Weighted clusters for the spin-1/2 Heisenberg model in a field on a 4/9-depleted simple cubic lattice, J = (1, 0.2, 0.4, 0.6), h = 0.6

Spins 1/2 sit on an infinite simple cubic lattice with 4/9 of its sites removed. Its 3D cell has five sites (A, B1 to B4), and B1(1,0,0) is B1 shifted by (1,0,0) cells. Each cell's eleven bonds form four symmetry classes:
class 1, J₁ = 1: B1–B1(1,0,0), B2–B2(1,0,0), B3–B3(1,0,0), B4–B4(1,0,0) (making chains)
class 2, J₂ = 0.2: A–A(1,0,0) (making chains)
class 3, J₃ = 0.4: A–B1(0,−1,0), A–B2, A–B3, A–B4(0,0,1) (making four-arm stars)
class 4, J₄ = 0.6: B1–B2, B3–B4 (making dimers)
H = Σ J Sᵢ·Sⱼ − h Σ Sᶻᵢ counts each bond once, with h = 0.6 and ħ = 1. Bound the ground-state energy per site, e.

Bounds are rounded outwards (lower ones down, upper ones up), and the levels in the term-by-term sum down. Unless stated otherwise, gaps and percentages come from the printed numbers.

Let c₁, c₂, c₃, c₄ be the means of ⟨S·S⟩ over each class and m(A), m(B) those of ⟨Sᶻ⟩ over each letter's sites. Then e = 0.8 c₁ + 0.04 c₂ + 0.32 c₃ + 0.24 c₄ − 0.12 m(A) − 0.48 m(B). Let each bond take the field 0.3 |J| from an A site and 0.2 |J| from a B site. One bond splits by its total Sᶻ, with levels −0.75, 0.25, 0.05, 0.45 in class 1; −0.15, 0.05, −0.01, 0.11 in class 2; −0.1 ± √0.0404, 0, 0.2 in class 3; −0.45, 0.15, 0.03, 0.27 in class 4. Term by term, e ≥ −(4/5) × 0.75 − (1/5) × 0.15 − (4/5) × 0.301 − (2/5) × 0.45 = −1.0508.

Any state bounds e from above. These repeat a unit along the given cell vectors, perhaps with commuting or disjoint gates on top, so that interval arithmetic can evaluate them on the infinite lattice.
optimized unit | repeated by | e ≤
ten unentangled spins | (2,0,0) (1,0,−1) (1,−1,0) | −0.3836
ten spins with 22 commuting gates exp(−iθSᶻSᶻ), one a bond, in local axes | (2,0,0) (1,0,−1) (1,−1,0) | −0.4821
one 12-site and one 8-site cluster | (4,0,0) (1,0,1) (1,−1,0) | −0.4650
one 10-site cluster joined by two 4-site and one 2-site gate | (2,0,0) (1,0,−1) (1,−1,0) | −0.4910

For Anderson's cluster bound, spread one cell's total couplings, 4 for c₁, 0.2 for c₂, 1.6 for c₃, 1.2 for c₄, −0.6 for m(A) and −2.4 for m(B), over the matching terms in a cluster, to make an operator W. Averaged over its symmetry copies, ⟨W⟩ = 5e in the ground state, so e ≥ λ/5 for its lowest eigenvalue λ. The weights can be tuned, and other terms added with weights that cancel over equivalent places, since neither changes that average. These are five of 32 clusters tried with tuned weights, each the best trade-off of bound and simplicity in its size range, except IV, picked as a weaker contrast:
I, B1 with its four neighbours and two further sites: B1, A(0,1,0), B2, B1(1,0,0), B1(−1,0,0), A(1,1,0), A(−1,1,0)
II, a class-1 bond with its six neighbours and one further site: B1, B1(1,0,0), A(0,1,0), A(1,1,0), B2, B2(1,0,0), B1(−1,0,0), B1(2,0,0), A(−1,1,0)
III, B1 with its four neighbours and seven further sites: B1, A(0,1,0), B2, A, B1(1,0,0), B1(−1,0,0), A(1,1,0), A(−1,1,0), B2(1,0,0), B2(−1,0,0), B1(2,0,0), B1(−2,0,0)
IV, a square with its eight neighbours: B1, B2, B2(1,0,0), B1(1,0,0), A, A(1,0,0), A(0,1,0), A(1,1,0), B1(−1,0,0), B2(−1,0,0), B1(2,0,0), B2(2,0,0)
V, B1 with its four neighbours and nine further sites: B1, A(0,1,0), B2, A, B1(1,0,0), B1(−1,0,0), A(1,1,0), A(−1,1,0), B2(1,0,0), B2(−1,0,0), B1(2,0,0), B1(−2,0,0), A(2,1,0), A(−2,1,0)

The table has certified lower bounds on e, with the number of free weights in brackets. The gap is from a row's best bound to the best trial state's energy, relative to that energy's magnitude, 0.4910.
cluster | sites | bonds by class | equal weights | tuned weights | added pair terms | added three-site terms | gap | seconds
I | 7 | 2+2+3+1 | −0.6426 | −0.5581 (4) | −0.5520 (8) | −0.5489 (16) | 12% | 0.5
II | 9 | 4+2+3+2 | −0.6083 | −0.5460 (14) | −0.5368 (56) | not run | 9.3% | 2
III | 12 | 6+2+4+3 | −0.6106 | −0.5307 (11) | −0.5208 (49) | not run | 6.1% | 5
IV | 12 | 6+2+4+4 | −0.5650 | −0.5354 (3) | −0.5298 (13) | −0.5279 (61) | 7.5% | 13
V | 14 | 6+4+6+3 | −0.5804 | −0.5292 (14) | −0.5184 (68) | not run | 5.6% | 47
On V, tuned weights close 57% of the gap from −0.5804 and added pair terms 12%.

Number the sites of III from 1 to 12. Each row's terms share its weight evenly.
for | terms | equal weight | mean in a ground state of that W | tuned weight
c₁ | 1–5, 1–6 | 4/3 | −0.319 | 2.51
c₁ | 3–9, 3–10 | 4/3 | −0.429 | 0.56
c₁ | 5–11, 6–12 | 4/3 | −0.490 | 0.93
c₂ | 2–7, 2–8 | 0.2 | −0.355 | 0.2
c₃ | 1–2 | 0.4 | −0.406 | 0.65
c₃ | 3–4 | 0.4 | −0.331 | 0.21
c₃ | 5–7, 6–8 | 0.8 | −0.342 | 0.74
c₄ | 1–3 | 0.4 | −0.231 | 0.67
c₄ | 5–9, 6–10 | 0.8 | −0.264 | 0.53
m(A) | 2 | −0.15 | −0.339 | −0.29
m(A) | 4 | −0.15 | 0.456 | −0.05
m(A) | 7, 8 | −0.3 | 0.415 | −0.26
m(B) | 1 | −0.3 | 0.329 | −0.85
m(B) | 3 | −0.3 | −0.270 | −0.27
m(B) | 5, 6 | −0.6 | −0.262 | −0.98
m(B) | 9, 10 | −0.6 | 0.386 | −0.16
m(B) | 11, 12 | −0.6 | 0.373 | −0.14
Equal weights let m(B) be −0.270 on site 3 but 0.386 on the equivalent site 9. Tuning gives these two terms the weights −0.27 and −0.080, and both means become 0.058 in a mixture of the tuned W's lowest states. For total Sᶻ = −1, 0, 1, 2, 3, W's lowest levels are −2.6041, −2.6352, −2.6534, −2.6533, −2.5505, and no other sector goes below the least of them. With these rounded weights, interval Cholesky factorization proves W ≥ −2.6534, so e ≥ −0.5307.

That optimum still tells apart operators that the lattice makes equivalent. Added terms equalize the sets (a), (b) and (c) in turn, each the best of up to four tried, using seven of the 38 further free weights.
set | added terms | mean just before its turn | weight
(a) | SˣSˣ + SʸSʸ on 1–7, 1–8 | 0.174 | −0.254
(a) | SˣSˣ + SʸSʸ on 2–5, 2–6 | 0.181 | −0.114
(a) | SˣSˣ + SʸSʸ on 4–9, 4–10 | 0.248 | 0.072
(a) | SˣSˣ + SʸSʸ on 7–11, 8–12 | 0.244 | 0.296
(b) | SˣSˣ + SʸSʸ on 1–4 | 0.132 | −0.382
(b) | SˣSˣ + SʸSʸ on 2–3 | 0.166 | 0.113
(b) | SˣSˣ + SʸSʸ on 7–9, 8–10 | 0.208 | 0.269
(c) | Sᶻ₁Sᶻ₄ | 0.024 | −0.318
(c) | Sᶻ₂Sᶻ₃ | 0.047 | 0.15
(c) | Sᶻ₇Sᶻ₉, Sᶻ₈Sᶻ₁₀ | 0.054 | 0.168
The 17 earlier weights are now 2.686, 0.323, 0.991, 0.2, 0.696, 0.109, 0.795, 0.605, 0.595, −0.322, −0.038, −0.24, −0.845, −0.208, −1.076, −0.127, −0.144. With this rounding, W ≥ −2.6231, so e ≥ −0.5247, a gain of 0.006. With unrounded weights, the three steps bring 62%, 24% and 14% of the gain. The table's −0.5208 comes from a separate certificate, with all 49 free weights tuned to seven decimals.

The best lower bound is the table's entry for V with added pair terms, whose certificate isn't printed. So −0.5184 ≤ e ≤ −0.4910, which is 0.1074 to 0.1348 below the unentangled state's −0.3836. Diagonalizing 15 sites with periods (3,0,0) (1,0,1) (1,−1,0) gives an uncertified −0.4011, which the upper bound rules out for the infinite lattice.
uncertified mean | optimum of cluster V | best trial state | difference × coefficient in e
c₁ | −0.3795 | −0.3721 | 0.0059
c₂ | −0.2560 | −0.1740 | 0.0033
c₃ | −0.2817 | −0.2140 | 0.0217
c₄ | −0.2729 | −0.2729 | 0.0000
m(A) | 0.1788 | 0.1980 | −0.0023
m(B) | 0.0572 | 0.0597 | −0.0012
The last column adds up to 0.0274, which is cluster V's gap.

Retuning cluster III, without added terms, at other values of h gives these bounds, beside some of its uncertified means:
h | e ≥ | m(A) | m(B)
0 | −0.5067 | 0.00 | 0.00
0.2 | −0.5093 | 0.05 | 0.02
0.4 | −0.5172 | 0.11 | 0.04
0.8 | −0.5495 | 0.24 | 0.08
1 | −0.5753 | 0.30 | 0.10
1.4 | −0.6419 | 0.41 | 0.15
Used as a trial state at another h, the original ground state has energy e + (−0.2 m(A) − 0.8 m(B))(h − 0.6), which can't be below that row's bound. Since e ≤ −0.4910, h = 1.4 gives 0.2 m(A) + 0.8 m(B) ≤ (−0.6419 + 0.4910)/(−0.8) ≤ 0.189 and h = 0 gives 0.2 m(A) + 0.8 m(B) ≥ (−0.5067 + 0.4910)/0.6 ≥ −0.027.